Which solvable potential comes closest to a Jaffe halo?

In the continuum in three dimensions, H = −½∇² + V(r) (ħ = 1, unit mass), with V(r) = −0.5 ln(1 + 1/r). With n radial nodes, bound the levels (n = 0, ℓ = 3), (n = 2, ℓ = 1), (n = 3, ℓ = 0) and (n = 0, ℓ = 6) by pointwise comparison with solvable potentials. Errors, in brackets, are relative to the binding energy.

Bounds are rounded outwards (lower ones down, upper ones up). Errors and the gap come from the printed numbers.

Let U be V plus the centrifugal term. If U − W ≥ c everywhere, min–max puts each level above c plus W's level, and U − W ≤ c puts it below. Each c is proved in interval arithmetic, for rounded parameters. Only some of the forms tried are listed. On each side the last is the best, leaving aside any that barely improves on a simpler one or whose fitted range far exceeds the state's radius. Errors are measured from the middle of the node count's interval.

For n = 0, ℓ = 3, U = −0.5 ln(1 + 1/r) + 6/r², and a validated node count gives −0.00755013 < E < −0.00755012.
- The Coulomb form, W = ½[s(s − 1)/r² − b/r], has the level ½[−b²/(2n + 2s)²]. With s = 4 and b = 0.971: W = 6/r² − 0.4855/r and U − W ≥ −0.0002145, tightest at r ≈ 34. Adding ½[−(0.971/8)²] ≈ −0.0073659 gives E ≥ −0.007581 (0.41%).
- From below, the search found no gain from moving s away from 4 in the Coulomb form.
- Kratzer, with s = 4.07 and b = 1: W = 6.24745/r² − 0.5/r and U − W ≤ 0.00000009, tightest at r ≈ 97. Adding ½[−(1/8.14)²] ≈ −0.00754608 gives E ≤ −0.0075459 (0.056%).
- The trigonometric Rosen–Morse form, W = ½[s(s − 1)α²/sin²(αr) − bα cot(αr)], has the level ½[−b²/(2n + 2s)² + α²(n + s)²] inside a wall at π/α. With α = 0.00098, s = 4.07 and b = 1: W = 0.00000600005098/sin²(0.00098r) − 0.00049 cot(0.00098r) and U − W ≤ −0.00000928, tightest at r ≈ 37. Adding ½[0.0039886² − (1/8.14)²] ≈ −0.00753812 gives E ≤ −0.0075474 (0.036%).
The gap is 0.45%. This is how far the two best curves lie from U:
r | 16 | 25 | 36 | 50 | 67
probability inside r | 2% | 16% | 51% | 85% | 98%
Coulomb, below | 0.0002459 | 0.0000241 | 0.0000011 | 0.0000232 | 0.0000532
trigonometric Rosen–Morse, above | 0.0000242 | 0.0000030 | 2×10⁻⁸ | 0.0000010 | 0.0000034

For n = 2, ℓ = 1, U = −0.5 ln(1 + 1/r) + 1/r², and a validated node count gives −0.0072871 < E < −0.0072870.
- Coulomb, with s = 2 and b = 0.971: W = 1/r² − 0.4855/r and U − W ≥ −0.000215, tightest at r ≈ 34. Adding ½[−(0.971/8)²] ≈ −0.007366 gives E ≥ −0.00759 (4.2%).
- Kratzer, with s = 2.14 and b = 0.997: W = 1.2198/r² − 0.4985/r and U − W ≤ 0, tightest at r ≈ 10 and ∞. Adding ½[−(0.997/8.28)²] ≈ −0.0072494 gives E ≤ −0.007249 (0.52%).
- Trigonometric Rosen–Morse, with α = 0.0027, s = 2.13 and b = 0.991: W = 0.0000087731505/sin²(0.0027r) − 0.00133785 cot(0.0027r) and U − W ≤ −0.0001358, tightest at r ≈ 48. Adding ½[0.011151² − (0.991/8.26)²] ≈ −0.0071349 gives E ≤ −0.007270 (0.23%).

For n = 3, ℓ = 0, U = −0.5 ln(1 + 1/r), and a validated node count gives −0.006894 < E < −0.006893.
- Coulomb, with s = 1 and b = 0.971: W = −0.4855/r and U − W ≥ −0.000215, tightest at r ≈ 34. Adding ½[−(0.971/8)²] ≈ −0.007366 gives E ≥ −0.00759 (10%).
- Kratzer, with s = 1.32 and b = 0.995: W = 0.2112/r² − 0.4975/r and U − W ≤ 0, tightest at r ≈ 7.5 and ∞. Adding ½[−(0.995/8.64)²] ≈ −0.006631 gives E ≤ −0.00663 (3.8%).
- Trigonometric Rosen–Morse, with α = 0.0054, s = 1.25 and b = 0.963: W = 0.00000455625/sin²(0.0054r) − 0.0026001 cot(0.0054r) and U − W ≤ −0.000566, tightest at r ≈ 57. Adding ½[0.02295² − (0.963/8.5)²] ≈ −0.006154 gives E ≤ −0.00672 (2.5%).

For n = 0, ℓ = 6, U = −0.5 ln(1 + 1/r) + 21/r², and a validated node count gives −0.00252352 < E < −0.00252351.
- Coulomb, with s = 7 and b = 0.99: W = 21/r² − 0.495/r and U − W ≥ −0.00002517, tightest at r ≈ 99. Adding ½[−(0.99/14)²] ≈ −0.00250026 gives E ≥ −0.0025255 (0.079%).
- The oscillator form, W = ½[s(s − 1)/r² + b²r²], has the level ½[b(4n + 2s + 1)]. With s = 7 and b = 0.000593: W = 21/r² + 0.0000001758245r² and U − W ≤ −0.00665, tightest at r ≈ 110. Adding ½[0.000593·15] ≈ 0.004448 gives E ≤ −0.00220 (13%).
- Kratzer, with s = 7.04 and b = 1: W = 21.2608/r² − 0.5/r and U − W ≤ 0, tightest at r = ∞. Adding ½[−(1/14.08)²] ≈ −0.00252211 gives E ≤ −0.0025221 (0.056%).

By these comparisons, the step from (n = 0, ℓ = 3) up to (n = 2, ℓ = 1) is between −0.00005 and 0.00032, which leaves their order open.